Lowest level of a polyomino of 19 squares with hard, attractive and free walls

· · A B C · ·
· D E F G H I
· · · J K L M
N O P Q R S ·

In the union of these 19 unit squares, a particle has the energy ∫|∇ψ|² + ∮αψ², so that ∂ψ/∂n + αψ = 0 on the boundary. Here α = 0 (free, or Neumann) along the bottom of NOPQRS, the top of D and the top of HI; α = −2 along the left of D, the left of A and the bottom of M; and α = ∞ (hard, ψ = 0) on every other wall. Bound the lowest eigenvalue λ, in the continuum, and decide its sign. Which shared edges matter most to the lower bound?

Bounds are rounded outwards (lower ones down, upper ones up). Gaps and losses come from the printed numbers.

Along a straight run of squares, the energy per unit probability is at least the lowest level of an interval with the same length and end coefficients.

direction | runs | length | α at the ends | level ≥
along x | ABC | 3 | −2, ∞ | −4.0000
along x | DEFGHI | 6 | −2, ∞ | −4.0000
along x | JKLM | 4 | ∞, ∞ | 0.6168
along x | NOPQRS | 6 | ∞, ∞ | 0.2741
along y | AE | 2 | ∞, ∞ | 2.4674
along y | BFJQ, CGKR | 4 | 0, ∞ | 0.1542
along y | D, N, O, P | 1 | 0, ∞ | 2.4674
along y | HLS | 3 | 0, 0 | 0
along y | IM | 2 | −2, 0 | −4.0054

No square's two runs are cheaper than I's, so slicing gives λ ≥ −8.0054.

From above, try a piecewise bilinear ψ with these corner values:

· · 0 0 0 0 · ·
· 9 1 0 0 0 0 0
· 0 0 0 0 0 0 0
0 0 0 0 0 0 0 0
0 0 0 0 0 0 0 ·

Summed over A to S, ∫|∇ψ|² = (4 + 0 + 0 + 310 + 4 + 0 + 0 + 0 + 0 + 0 + 0 + 0 + 0 + 0 + 0 + 0 + 0 + 0 + 0)/6 = 53 and ∫ψ² = (4 + 0 + 0 + 364 + 4 + 0 + 0 + 0 + 0 + 0 + 0 + 0 + 0 + 0 + 0 + 0 + 0 + 0 + 0)/36 = 31/3. The integral of ψ² is 82/3 where α = −2. So λ ≤ −5/31 ≤ −0.1612.

Hersch's method gives each shared edge its own number p, and adds p∫ψ² over that edge to the energy on one side and −p∫ψ² on the other, which changes nothing in total. Each square then separates into intervals with these Robin coefficients at their ends (α at walls), and λ is at least the lowest square's level. The table gives each interval's two coefficients and its ground state, with rounded constants and coordinates measured within the square, and adds up the exact levels, each rounded down.

square | x ends: ground state | y ends: ground state | level ≥
A | (−2, 1.989): cosh(2.00(1−x) + 2.9) | (0.001, ∞): sin(1.57(1−y)) | −4.0009 + 2.4694 = −1.5315
B | (−1.989, 1.837): cosh(1.99(1−x) + 1.6) | (−0.015, ∞): sin(1.56(1−y)) | −3.9681 + 2.4373 = −1.5308
C | (−1.837, ∞): sinh(1.72(1−x)) | (−0.466, ∞): sin(1.20(1−y)) | −2.9711 + 1.4412 = −1.5299
D | (−2, 1.993): cosh(2.00(1−x) + 3.2) | (∞, 0): sin(πy/2) | −4.0006 + 2.4674 = −1.5332
E | (−1.993, 1.682): cosh(2.00(1−x) + 1.2) | (∞, −0.001): sin(1.57y) | −3.9973 + 2.4654 = −1.5319
F | (−1.682, 1.516): cosh(1.69(1−x) + 1.5) | (2.463, 0.015): sin(1.15y + 0.44) | −2.8500 + 1.3173 = −1.5327
G | (−1.516, 1.288): cosh(1.53(1−x) + 1.2) | (0.396, 0.466): cos(0.896y − 0.42) | −2.3355 + 0.8025 = −1.5330
H | (−1.288, 1.481): sinh(1.27(1−x) + 1.3) | (0.091, 0): cos(0.297(1−y)) | −1.6201 + 0.0883 = −1.5318
I | (−1.481, ∞): sinh(1.26(1−x)) | (0.06, 0): cos(0.243(1−y)) | −1.5895 + 0.0588 = −1.5307
J | (∞, 1.379): sin(2.14x) | (1.258, −2.463): cosh(2.47y + 0.56) | 4.5909 − 6.1228 = −1.5319
K | (−1.379, 1.28): cosh(1.39(1−x) + 1.6) | (1.554, −0.396): sin(0.623y + 0.38) | −1.9207 + 0.3885 = −1.5322
L | (−1.28, −0.144): cosh(1.46(1−x) − 0.099) | (0.96, −0.091): cos(0.775y − 0.89) | −2.1319 + 0.6003 = −1.5316
M | (0.144, ∞): sin(1.66(1−x)) | (−2, −0.06): cosh(2.07(1−y) − 0.029) | 2.7471 − 4.2801 = −1.5330
N | (∞, −2.074): sinh(2.00x) | (0, ∞): cos(πy/2) | −3.9972 + 2.4674 = −1.5298
O | (2.074, −2.001): sinh(2.00x + 2.0) | (0, ∞): cos(πy/2) | −3.9987 + 2.4674 = −1.5313
P | (2.001, −2): sinh(2.00x + 4.1) | (0, ∞): cos(πy/2) | −4.0000 + 2.4674 = −1.5326
Q | (2, −0.424): sin(0.687x + 0.33) | (0, −1.258): cosh(1.42y) | 0.4719 − 2.0039 = −1.5320
R | (0.424, 1.056): cos(1.12x − 0.36) | (0, −1.554): cosh(1.67y) | 1.2516 − 2.7841 = −1.5325
S | (−1.056, ∞): sinh(0.412(1−x)) | (0, −0.96): cosh(1.17y) | −0.1699 − 1.3604 = −1.5303

Hence λ ≥ −1.5332, set by D. Subdividing tightens this. Each row below uses the optimal p on its grid for the lower bound, and Rayleigh–Ritz with piecewise biquadratic functions for the upper one. The best trial state's kinetic energy is 6.47. Graded parts grow as 1:3:5:… from both ends.

parts per side | numbers p | functions | lower | upper | gap/kinetic energy | time
1 | 25 | 71 | −1.5331 | −1.4533 | 1.2% | 8 ms
2 equal | 126 | 297 | −1.5330 | −1.5265 | 0.10% | 20 ms
4 graded | 556 | 1205 | −1.5329 | −1.5315 | 0.022% | 50 ms
8 graded | 2328 | 4845 | −1.53283 | −1.53271 | 0.0019% | 0.3 s
16 graded | 9520 | 19421 | −1.532822 | −1.532810 | 0.00019% | 1.3 s

The attraction pulls λ below zero, which the bilinear trial state is the first to prove.

The undivided squares give −1.534 with optimal p. Here one edge at a time is held at p = 0, a plain Neumann cut, and the others are re-optimized.

edge | size of its best p | λ ≥ | loss
D–E | 1.99 | −1.799 | 0.265
A–B | 1.99 | −1.538 | 0.004
E–F | 1.68 | −1.538 | 0.004
F–J | 2.46 | −1.534 | <0.001
F–G | 1.52 | −1.534 | <0.001
B–C | 1.84 | −1.534 | <0.001
J–K | 1.38 | −1.534 | <0.001
K–R | 1.55 | −1.534 | <0.001
G–H | 1.29 | −1.534 | <0.001
K–L | 1.28 | −1.534 | <0.001
C–G | 0.47 | −1.534 | <0.001
G–K | 0.40 | −1.534 | <0.001
J–Q | 1.26 | −1.534 | <0.001
R–S | 1.06 | −1.534 | <0.001

No other edge costs more than the last row. The largest p, 2.46 at F–J, isn't the most needed: its two squares hold <0.1% of the best trial state, and those of D–E hold 98%.